Free energy of the spin-½ Heisenberg antiferromagnet on the edge-decorated cubic lattice at T = 6

The infinite edge-decorated cubic lattice has sites A, B, C and D in each cell (x,y,z). The bonds are A–C, A–C(0,0,−1), B–C, B–C(−1,0,0), C–D, C–D(0,−1,0) and their translates, where a bare letter means cell 0. Each site has Pauli matrices σ = (X, Y, Z), and H is the sum of σᵢ·σⱼ over bonds. Bound f = −T ln tr e^(−H/T) per site.

Bounds are rounded outwards (lower ones down, upper ones up). Gaps and their scale Δ come from the printed numbers, and Δ is rounded up.

Cover the lattice with copies of a tile of N sites. The product of their Gibbs states gives Nf ≤ −T ln tr e^(−H_tile/T) + ⟨cut bonds⟩ (Gibbs–Bogoliubov). For a lower bound, put bonds related by H's symmetries in one class, and divide each coupling in the tile by the share of its class that the tiles keep. H is then the mean of that tiling's symmetric images, and as f is concave in H, Nf is at least the scaled tile's free energy.

The tile 1 = A, 2 = B, 3 = C, 4 = D has these levels.
total spin 0: −3 (×2)
total spin 1: −5, 1 (×2)
total spin 2: 3
The trace is 3e^(5/6) + 2e^(1/2) + 6e^(−1/6) + 5e^(−1/2) ≈ 18.312, and the cut bonds average zero, so f ≤ −4.3613. Scaling 1–3, 2–3, 3–4 by 2 makes the trace 3e^(5/3) + 2e^(1) + 6e^(−1/3) + 5e^(−1) ≈ 27.46, so f ≥ −4.9691.

These are the bounds from the most compact tiles found, with times that leave out that search.
N | bonds kept | f ≥ | f ≤ | time
4 | 3 of 6 | −4.9691 | −4.3613 | 0.03 s
8 | 7 of 12 | −4.8422 | −4.3930 | 0.04 s
12 | 11 of 18 | −4.8092 | −4.4035 | 3 s

Now order the sites by z, then y, then x, then letter. Give each a shield, a few earlier sites, and let h be its bonds to earlier sites. By strong subadditivity, f is at least the mean over sites of ⟨h⟩ − T[S(site and shield) − S(shield)]. Each term alone is at least −T ln λmax(R), where R is e^(−h/T) traced over the site.
A has the earlier neighbour C(0,0,−1), and R = 2.094. Its shield then grows by D(0,−1,0), C(−1,0,0), D(1,−1,0), C(0,1,−1), C(1,0,−1).
B has the earlier neighbour C(−1,0,0), and R = 2.094. Its shield then grows by A, D(0,−1,0), D(1,−1,0), C(0,1,−1), C(1,0,−1).
C has the earlier neighbours B, A, D(0,−1,0), and R has eigenvalues 2.094 (×4), 2.484 (×4). Its shield then grows by D(1,−1,0), C(0,1,−1), C(1,0,−1).
D has the earlier neighbour C, and R = 2.094. Its shield then grows by C(0,1,−1), D(−1,0,0), C(0,2,−1), C(1,1,−1), C(−1,1,−1).
So −(3/2) ln(2.094 × 2.094 × 2.484 × 2.094) gives f ≥ −4.70. The Markov entropy decomposition instead minimizes that mean over density matrices that agree wherever their images under H's symmetries overlap, with shields grown to k sites. Its gap to the best tiling's f ≤ −4.4035 is given relative to Δ = 0.410, the most that the best lower bound lets f lie below −T ln 2.
k | unknown averages | f ≥ | gap/Δ | time
1 | 4 | −4.6704 | 65% | 0.2 s
2 | 6 | −4.5714 | 41% | 0.2 s
3 | 19 | −4.5684 | 40% | 0.6 s
4 | 82 | −4.5681 | 40% | 2 s
5 | 332 | −4.5680 | 40% | 12 s
6 | 1160 | −4.5679 | 40% | 49 s

These are some uncertified averages in the density matrices that attain those bounds, with a dash where none of them holds the sites.
average | k = 1 | k = 2 | k = 6
⟨XX⟩ on A, C | −0.233 | −0.190 | −0.187
⟨ZZ⟩ on A, D(0,−1,0) | 0.333 | 0.045 | 0.029
⟨ZZ⟩ on C(0,0,−1), D(0,−1,0) | – | −0.031 | −0.004
⟨ZZ⟩ on C, C(0,1,−1) | – | 0.100 | 0.001

For comparison, the high-temperature series −T ln 2 − (9/4)T⁻¹ − (3/2)T⁻² + (39/8)T⁻³ is no bound. It is set beside the bounds on f here.
T | k = 4 ≥ | tiles ≤ | series
24 | −16.732 | −16.694 | −16.732
12 | −8.515 | −8.437 | −8.513
6 | −4.569 | −4.403 | −4.553
3 | −2.919 | −2.556 | −2.816
3/2 | −2.501 | −1.826 | −1.762